O(3) quantum rotors on the square bilayer

Each site of the infinite square bilayer (one layer directly above the other) has a unit vector n with 3 components, whose squared angular momentum L² has levels l(l + 1). A site has 4 in-plane bonds and 1 interlayer bond.
H = ½ Σ L_i² − 0.2 Σ_in-plane n_i·n_j − 0.05 Σ_interlayer n_i·n_j.
Bound the ground-state energy per site, e.

Bounds are rounded outwards (lower ones down, upper ones up). Gaps come from the printed bounds.

Write the coupling as −0.425n·γn, where the matrix γ has 4/17 on in-plane bonds and 1/17 on interlayer bonds. Then −1 ≤ γ ≤ 1, and dropping L² gives e ≥ −0.425. Next give each bond the share |γ_ij| of its ends' kinetic energy. Its ground state is rotation invariant, and there it is |γ_ij| times the pendulum L² − 0.85 cos θ, with cos θ = n_i·n_j, which is tridiagonal on the zonal harmonics C_l, since cos θ C_l = ((l + 1)C_(l+1) + l C_(l−1))/(2l + 1). Its off-diagonal entries are negative, so putting any positive numbers in place of the C_l bounds it by the least ratio of a row's value to its C_l. Successive ratios C_l/C_(l−1) = 0.136, 0.0558, 0.0314, 1, 1, … give at least −0.1157. The shares add up to ½ per site, so e ≥ −0.0579.

Completing a square gives L_i² ≥ div F_i − F_i² for any tangent field F_i. For a matrix B = b(γ), let F_i be the part of (Bn)_i tangent to the sphere, and s = n_i·(Bn)_i. Then L_i² ≥ 2(B_ii − s) + s² − (Bn)_i², and s² − 2s ≥ −1. What is left of H is a quadratic form in unit vectors, which its extreme eigenvalue bounds, so
e ≥ tr b − 1/2 − ½ max(b² + 0.85γ),
with the trace taken per site and the maximum over −1 ≤ γ ≤ 1. Closed walks, with steps u = 4/17 and v = 1/17, give tr γ² = 4u² + v² = 65/289, tr γ⁴ = 36u⁴ + 24u²v² + v⁴ ≈ 0.115 and tr γ⁶ = 400u⁶ + 540u⁴v² + 60u²v⁴ + v⁶ ≈ 0.0736, while tr γ = tr γ³ = tr γ⁵ = 0.
b = 1.127 − 0.377γ has tr b = 1.127 and b² + 0.85γ = 1.270129 + 0.000242γ + 0.142129γ² ≤ 1.4125, so e ≥ −0.0793.
b = 1.095 − 0.403γ − 0.098γ² has tr b ≈ 1.07296 and b² + 0.85γ = 1.199025 − 0.03257γ − 0.052211γ² + 0.078988γ³ + 0.009604γ⁴ ≤ 1.2029, so e ≥ −0.0285.
b = 1.078 − 0.394γ − 0.09γ² − 0.036γ³ has tr b ≈ 1.05776 and b² + 0.85γ = 1.162084 + 0.000536γ − 0.038804γ² − 0.006696γ³ + 0.036468γ⁴ + 0.00648γ⁵ + 0.001296γ⁶ ≤ 1.1621, so e ≥ −0.0233.
The spherical model's b = √(1.13 − 0.85γ) has tr b ≥ 1.04417 by Gauss quadrature, so e ≥ −0.0209.

From above, independent rotors with |ψ|² = exp(κ cos θ) have ⟨cos θ⟩ = m(κ) = coth κ − 1/κ and energy ¼κm − 0.425m². No κ that was tried goes below 0. Let h = 0.85γn. The Jastrow state |ψ|² = exp(½β Σ n·h) has, by parts, the energy (¼β − ½)⟨n·h⟩. Take β = 0.97. Given the neighbours, n·h has the mean |h|m(β|h|). As m(x)/x falls, |h| ≤ 0.85, and ⟨h²⟩ ≥ 0.1625 by Griffiths' inequality, ⟨n·h⟩ ≥ (13/68)m(0.8245) ≥ 0.05030, and e ≤ −0.0129.

The table collects the lower bounds, by the degree of b. Gaps to −0.0129 are relative to the best trial state's |e|, 0.0129.
method | e ≥ | gap | seconds
single bonds | −0.0579 | 349% | –
degree 1 | −0.0793 | 515% | 0.004
degree 2 | −0.0285 | 121% | 0.005
degree 3 | −0.0233 | 81% | 0.008
degree 5 | −0.0211 | 64% | 0.009
degree 8 | −0.0209 | 62% | 0.02
square root | −0.0209 | 62% | 0.1
So −0.0209 ≤ e ≤ −0.0129. Second-order perturbation theory gives −(2 × 0.04 + 1/2 × 0.0025)/6 ≈ −0.0135, which isn't excluded. Spin waves give −0.425 + 0.889 ≈ 0.46, above a trial state.

With the coupling scaled, and the better lower bound's gap relative to the size of the upper bound:
factor | e ≥ (bonds) | e ≥ (square root) | e ≤ | state | gap
1/8 | −0.000941 | −0.000318 | −0.000211 | Jastrow | 51%
1/4 | −0.00377 | −0.00128 | −0.00084 | Jastrow | 52%
1/2 | −0.01490 | −0.00511 | −0.00334 | Jastrow | 53%
2 | −0.211 | −0.094 | −0.046 | Jastrow | 104%
4 | −0.667 | −0.423 | −0.263 | product | 61%
16 | −4.452 | −3.746 | −3.497 | product | 7.1%